A donor off centre in a square quantum well in a magnetic field

An electron between hard walls at z = 0 and 1.5 has H = ½(p + A)² − 1/r, with r measured from z = 0.5625 on the axis, and A = (−y, x), in effective atomic units. In the continuum, enclose E, the lowest level with L_z = −1, measured from (2/9)π² + 1.

Bounds are rounded outwards (lower ones down, upper ones up), with the costs Δ rounded down, and θ and the lowest K up. Percentages come from the printed bounds, and the one after “at most” is rounded up.

With ρ the distance in the plane, 1/r ≤ 1/ρ, and dropping the diamagnetic term gives the two-dimensional level n = 3/2, E ≥ −2/9 − 2, the last term being B(L_z − 1)/2.

Subband n is sin(nπz/1.5). The next six subbands, 2, 3, 4, 5, 6 and 7, cost 3, 8, 15, 24, 35 and 48 times (2/9)π² more than the lowest, or at least Δ = 6.57, 17.5, 32.8, 52.6, 76.7 and 105. Hydrogen's ground state and the diamagnetic inequality give ⟨1/r⟩ ≤ √(2⟨K⟩) for the whole kinetic energy K. The ratio of that bound to K's excess over the threshold falls as K grows. So in the higher subbands it is greatest at their lowest K, about 9.78, where it's √19.56/6.57 ≤ θ = 0.68. So 0.32Δ is left after the attraction. Let V(ρ) be the elements of 1/r from the lowest subband, with V₁ the diagonal one. Keeping that subband alone, the planar well of depth V₁ bounds E from above. Completing a square with each higher subband's remaining cost gives the deeper well W = V₁ + ΣV²/(0.32Δ), which bounds it from below. The table shows three of the V. Its W sums five, unrounded, and charges the rest of the variance to the sixth Δ.
ρ | 1/ρ | V₁ | V to 2 | V to 3 | V to 4 | variance of 1/r | W | 2.11/ρ − 1.647 + 0.5ρ²
0.06 | 16.7 | 5.81 | 2.5 | −1.5 | −2.4 | 19 | 9.88 | 33.5
0.09 | 11.1 | 4.92 | 1.9 | −1.2 | −1.6 | 8.7 | 7.12 | 21.8
0.1 | 10.0 | 4.70 | 1.7 | −1.1 | −1.4 | 7.0 | 6.54 | 19.5
0.2 | 5.00 | 3.28 | 0.85 | −0.57 | −0.50 | 1.3 | 3.70 | 8.92
0.3 | 3.33 | 2.53 | 0.48 | −0.34 | −0.21 | 0.40 | 2.67 | 5.43
0.5 | 2.00 | 1.74 | 0.19 | −0.15 | −0.046 | 0.062 | 1.76 | 2.70
0.8 | 1.25 | 1.17 | 0.069 | −0.054 | −0.0063 | 0.0077 | 1.17 | 1.31
1 | 1.00 | 0.954 | 0.039 | −0.032 | −0.0017 | 0.0026 | 0.955 | 0.963
2 | 0.500 | 0.494 | 0.0059 | −0.0049 | 2.6e-4 | 6.0e-5 | 0.494 | 1.41
3 | 0.333 | 0.331 | 0.0018 | −0.0015 | 1.1e-4 | 5.7e-6 | 0.331 | 3.56
The last column is proved to exceed W, so E ≥ −2 + 1.647 − 2.11²/(2·1.5²) ≥ −1.343. The mean squared separation along z is 2.25·(19/192 − 0.5/π²) ≈ 0.10867, so far out V₁ ≈ 1/ρ − 0.0543/ρ³.

Fine staircases put V₁'s level between −0.88346 and −0.88318, so E ≤ −0.88318. All the V² add up to the variance of 1/r in the lowest subband, so W's sum can stop after a few terms, with the remainder charged to the next Δ:
terms | next Δ | lower | gap/binding | seconds
0 | 6.57 | −0.89307 | 1.1% | 0.6
1 | 17.5 | −0.89037 | 0.81% | 0.6
2 | 32.8 | −0.89011 | 0.78% | 0.5
3 | 52.6 | −0.89008 | 0.78% | 0.5
5 | 105 | −0.89007 | 0.78% | 0.5
So one subband misses at most 0.79% of the binding energy, which is taken at the upper bound. The staircases' own error is 4.1% of the last gap.

The one-subband state has ⟨ρ⟩ ≈ 1.19 and ⟨V₁⟩ ≈ 0.935, and ⟨V²⟩/Δ is 0.011/6.57 ≈ 0.0017 for 2, 0.0057/17.5 ≈ 3.3e-4 for 3, 0.0023/32.8 ≈ 7.0e-5 for 4, 9.1e-5/52.6 ≈ 1.7e-6 for 5 and 2.4e-4/76.7 ≈ 3.1e-6 for 6 (uncertified).

Moving the donor (at the centre only odd n couple):
its z | θ | lower | upper | gap/binding
0.75 | 0.37 | −0.90209 | −0.90052 | 0.17%
0.5625 | 0.68 | −0.89007 | −0.88318 | 0.78%
0.375 | 0.68 | −0.8489 | −0.8373 | 1.4%
0.1875 | 0.68 | −0.7870 | −0.7766 | 1.3%
0 | 0.68 | −0.72057 | −0.71321 | 1.0%
−0.375 | 0.68 | −0.60356 | −0.59984 | 0.62%